Weighted clusters for a compass–Γ-type model on a partly bond-decorated star lattice, K = (1, 1), Γ = 1

Spins 1/2 with Pauli matrices σ = (X, Y, Z) sit on the infinite star lattice with an extra site on each bond of one kind. Its 2D cell has nine sites (A1 to A6, B1 to B3), and B3(0,−1) is B3 shifted by (0,−1) cells. Each cell's twelve bonds form two symmetry classes:
class 1, K₁ = 1: x-bonds A1–A2, A1–A3, A2–A3, A4–A5, A4–A6, A5–A6 (original bonds, making triangles)
class 2, K₂ = 1: y-bonds A1–B3(0,−1), A2–B1, A3–B2; z-bonds A4–B1, A5–B2(1,0), A6–B3 (making three-site paths)
H = Σ K σᵞᵢσᵞⱼ + Γ Σ (σᵅᵢσᵝⱼ + σᵝᵢσᵅⱼ) counts each bond once, with Γ = 1. Here γ is the bond's own axis, and α and β are the other two. Bound the ground-state energy per site, e.

Bounds are rounded outwards (lower ones down, upper ones up). Gaps and percentages come from the printed numbers.

Let k₁, k₂ be the means of ⟨σᵞσᵞ⟩ over each class and g₁, g₂ those of ⟨σᵅσᵝ + σᵝσᵅ⟩ over each class. Then e = (2/3)k₁ + (2/3)k₂ + (2/3)g₁ + (2/3)g₂. A symmetry that permutes the bonds' axes permutes X, Y and Z with them, by a rotation that includes time reversal if the permutation is odd. One bond is diagonal in Bell states, with levels −1, −1, −1, 3. Term by term, e ≥ −(4/3) × 1 > −1.3334.

Any state bounds e from above. These repeat a unit along the given cell vectors, perhaps with commuting or disjoint gates on top, so that interval arithmetic can evaluate them on the infinite lattice.
optimized unit | repeated by | e ≤
nine unentangled spins | (1,0) (0,1) | −1.2611
nine spins with 12 commuting gates exp(−iθSᶻSᶻ), one a bond, in local axes | (1,0) (0,1) | −1.2620
one 9-site cluster | (1,0) (0,1) | −1.2619
two 9-site clusters joined by four 4-site gates | (1,0) (1,−2) | −1.2624

For Anderson's cluster bound, spread one cell's total couplings, 6 for k₁, 6 for k₂, 6 for g₁ and 6 for g₂, over the matching terms in a cluster, to make an operator W. Averaged over its symmetry copies, ⟨W⟩ = 9e in the ground state, so e ≥ λ/9 for its lowest eigenvalue λ. The weights can be tuned, and other terms added with weights that cancel over equivalent places, since neither changes that average. These are four of 16 clusters tried with tuned weights, each the best trade-off of bound and simplicity in its size range, except II, picked as a weaker contrast:
I, A1 with its three neighbours and one further site: A1, B3(0,−1), A6(0,−1), A2, A3
II, a class-1 triangle with its three neighbours: A1, A2, A3, B1, B2, B3(0,−1)
III, B1 with its two neighbours and four further sites: B1, A2, A4, A1, A3, A5, A6
IV, A1 with two of its three neighbours and eight further sites: A1, A2, A3, B1, B2, A4, A5(−1,0), A5, A4(−1,0), A6, A6(−1,0)

The table has certified lower bounds on e, with the number of free weights in brackets. The gap is from a row's best bound to the best trial state's energy, relative to that energy's magnitude, 1.2624.
cluster | sites | bonds by class | equal weights | tuned weights | added pair terms | added four-site terms | gap | seconds
I | 5 | 3+2 | −1.3334 | −1.3212 (4) | −1.2656 (23) | none free | 0.25% | 0.3
II | 6 | 3+3 | −1.3334 | none free | none free | none free | 5.6% | <0.1
III | 7 | 6+2 | −1.3055 | −1.3054 (2) | −1.2645 (10) | not run | 0.17% | 0.3
IV | 11 | 9+4 | −1.2961 | −1.2880 (10) | not run | not run | 2.0% | 8
On III, tuned weights close 0.23% of the gap from −1.3055 and added pair terms 95%. The 5 sites of I beat the 6 of II by 0.0678.

Number the sites of IV from 1 to 11. Each row's terms share its weight evenly.
for | terms | equal weight | mean in a ground state of that W | tuned weight
k₁ | 1–2, 1–3 | 4/3 | −0.045 | 0.71
k₁ | 2–3 | 2/3 | 0.052 | 1.78
k₁ | 6–8, 7–9 | 4/3 | −0.026 | 1.17
k₁ | 6–10, 7–11 | 4/3 | −0.026 | 1.17
k₁ | 8–10, 9–11 | 4/3 | 0.013 | 1.17
k₂ | 2–4, 3–5 | 3 | −0.257 | 3.21
k₂ | 4–6, 5–7 | 3 | −0.189 | 2.79
g₁ | 1–2, 1–3 | 4/3 | −0.954 | 0.68
g₁ | 2–3 | 2/3 | −0.929 | 1.86
g₁ | 6–8, 7–9 | 4/3 | −0.945 | 1.15
g₁ | 6–10, 7–11 | 4/3 | −0.945 | 1.15
g₁ | 8–10, 9–11 | 4/3 | −0.984 | 1.16
g₂ | 2–4, 3–5 | 3 | −0.720 | 3.5
g₂ | 4–6, 5–7 | 3 | −0.788 | 2.5
Equal weights let k₁ be −0.045 on 1–2 but 0.052 on the equivalent 2–3. Tuning gives these two terms the weights 0.36 and 1.8, and both means become −0.018 in a mixture of the tuned W's lowest states. With these rounded weights, interval Cholesky factorization proves W ≥ −11.5916, so e ≥ −1.2880.

The best lower bound is the table's entry for III with added pair terms, whose certificate isn't printed. So −1.2645 ≤ e ≤ −1.2624. Diagonalizing 9 sites with periods (1,0) (0,1) gives an uncertified −1.2626.
uncertified mean | optimum of cluster III | best trial state | difference × coefficient in e
k₁ | −0.0100 | 0.0083 | 0.0122
k₂ | −0.2922 | −0.2701 | 0.0147
g₁ | −0.9532 | −0.9870 | −0.0225
g₂ | −0.6413 | −0.6448 | −0.0023
The last column adds up to 0.0021, which is cluster III's gap.

Retuning cluster III, without added terms, at other values of Γ gives these bounds, beside its uncertified means:
Γ | e ≥ | k₁ | k₂ | g₁ | g₂
0.25 | −0.7395 | −0.26 | −0.68 | −0.38 | −0.28
0.5 | −0.8752 | −0.18 | −0.66 | −0.64 | −0.31
0.75 | −1.0557 | −0.09 | −0.55 | −0.83 | −0.42
1.25 | −1.6189 | 0.02 | 0.03 | −0.98 | −1.01
1.5 | −1.9607 | 0.05 | 0.16 | −0.98 | −1.12
2 | −2.6776 | 0.09 | 0.27 | −0.99 | −1.20
Used as a trial state at another Γ, the original ground state has energy e + ((2/3)g₁ + (2/3)g₂)(Γ − 1), which can't be below that row's bound. Since e ≤ −1.2624, Γ = 1.5 gives (2/3)g₁ + (2/3)g₂ ≥ (−1.9607 + 1.2624)/0.5 ≥ −1.397 and Γ = 0.75 gives (2/3)g₁ + (2/3)g₂ ≤ (−1.0557 + 1.2624)/(−0.25) ≤ −0.826.